How low can the lattice energy of rigid-ion Ca₂NF be, over all crystal structures?

Ions are modelled as classical hard spheres with central point charges: Ca²⁺ of radius 1 Å, N³⁻ of radius 1.45 Å and F⁻ of radius 1.35 Å. Two ions that don't overlap have the energy Z_i Z_j/r, with r in Å, so the unit is e²/(4πε₀ Å), about 14.4 eV. The radii only define a model, which needn't reproduce a real compound. Bound E₀, the infimum of the Ewald energy per formula unit over all periodic arrangements with the composition Ca₂NF, at any density and with any cell.

Bounds are rounded outwards (lower ones down, upper ones up), and the separate crystals' energies up. Gaps come from the printed bounds, as does the final percentage saved, which is rounded up.

Onsager spreads each charge over its ion's surface. By Newton's theorem no pair energy changes, and the total with the self-energies Z²/(2R) is a nonnegative field energy. So E₀ ≥ −(8/1 + 9/1.45 + 1/1.35)/2 ≈ −(8 + 6.2069 + 0.7407)/2 ≥ −7.48. Shells of like sign may overlap, since that only lowers their repulsion. So the cations' shells can grow by δ if the anions' shrink by δ. The best δ solves 8/(1 + δ)² = 9/(1.45 − δ)² + 1/(1.35 − δ)², and δ = 0.15 gives E₀ ≥ −(8/1.15 + 9/1.3 + 1/1.2)/2 ≈ −(6.9565 + 6.9231 + 0.8333)/2 ≥ −7.36.

The contact distances are Ca–Ca 2, Ca–N 2.45, Ca–F 2.35, N–N 2.9, N–F 2.8, F–F 2.7, and the radius ratios are 0.69 and 0.74. Each structure type (or its antitype) below has its free parameters tuned within a range and is shrunk until ions touch. Only the nearest shells are listed.
type | N around Ca | F around Ca | touching, to 0.5% | volume (Å³) | E, at most
γ-LiFeO₂ (c/a = 2.3) | 3 at 2.45, 4 at 4.64 | 2 at 2.45, 1 at 3.12 | Ca–N | 65.7 | −6.176
α-NaFeO₂ (c/a = 3.8) | 3 at 2.45, 1 at 3.44 | 3 at 2.40, 1 at 3.55 | Ca–N | 54.6 | −6.148
chalcopyrite (c/a = 2.1) | 2 at 2.45, 2 at 4.46 | 2 at 2.35, 2 at 4.51 | Ca–N, Ca–F | 84.9 | −5.789
The first is I4₁/amd (origin choice 1) with a = 4.854 and c/a = 2.297, N at (0, 0, 0), F at (0, 0, 1/2), Ca at (0, 0, 0.22). Separate crystals, (1/2) Ca₃N₂ (corundum type, −10.215 each) + (1/2) CaF₂ (fluorite type, −2.144 each), give −6.179, which is lower.
The γ-LiFeO₂ type lies 1.184 above the better smearing bound. No shells overlap in it, so all of that is field energy.

More generally, replace each pair energy by a smooth h_ij(r) that is no larger beyond contact. If the matrix of Fourier transforms ĥ_ij(k) is positive semidefinite, the sum of h over all pairs and self-pairs is a sum of squares over k, so E₀ ≥ −[2h_CaCa(0) + h_NN(0) + h_FF(0)]/2. A semidefinite program takes h_ij as a Gaussian-smoothed pair energy plus a polynomial in r² times a Gaussian, and interval arithmetic verifies it. Its dual is the relaxed optimum, a set of neighbour shells (uncertified, and counted only above 0.02 neighbours) that no crystal need have. Gaps are relative to the best lattice energy found.
method | N touching Ca | F touching Ca | h_CaCa(0), h_NN(0), h_FF(0) | lower bound | gap | seconds (per Gaussian width)
ionic radii | – | – | 4.000, 6.207, 0.741 | −7.48 | 21% | –
shifted radii | – | – | 3.478, 6.923, 0.833 | −7.36 | 19% | –
degree 3 | 5.26 | 2.04 | 3.083, 6.378, 0.774 | −6.659 | 7.8% | 0.6
degree 7 | 4.95 | 1.79 | 3.076, 6.241, 0.751 | −6.572 | 6.4% | 0.9
degree 15 | 4.9 | 1.76 | 3.078, 6.223, 0.749 | −6.564 | 6.2% | 2.3
degree 23 | 4.9 | 1.76 | 3.078, 6.222, 0.749 | −6.564 | 6.2% | 3.4
So −6.564 ≤ E₀ ≤ −6.179.

nearest shells | relaxed optimum | γ-LiFeO₂ type
Ca around Ca | 9.79 at 3.02, 16 at 4.53 | 2 at 3.22, 4 at 3.50
N around Ca | 4.9 at 2.45, 14 at 4.69 | 3 at 2.45, 4 at 4.64
F around Ca | 1.76 at 2.35, 5.09 at 4.57 | 2 at 2.45, 1 at 3.12
N around N | 9.33 at 3.35, 9.6 at 4.79 | 4 at 3.70, 4 at 4.85
F around N | 3.88 at 3.22, 4.21 at 4.66 | 4 at 3.43, 4 at 3.70
F around F | 5.34 at 5.84, 8.11 at 6.39 | 4 at 3.70, 4 at 4.85
Without the hard cores between like charges, the gap grows by less than a hundredth of itself.

So forming Ca₂NF from the separate crystals above can save at most 6.3% of their lattice energy.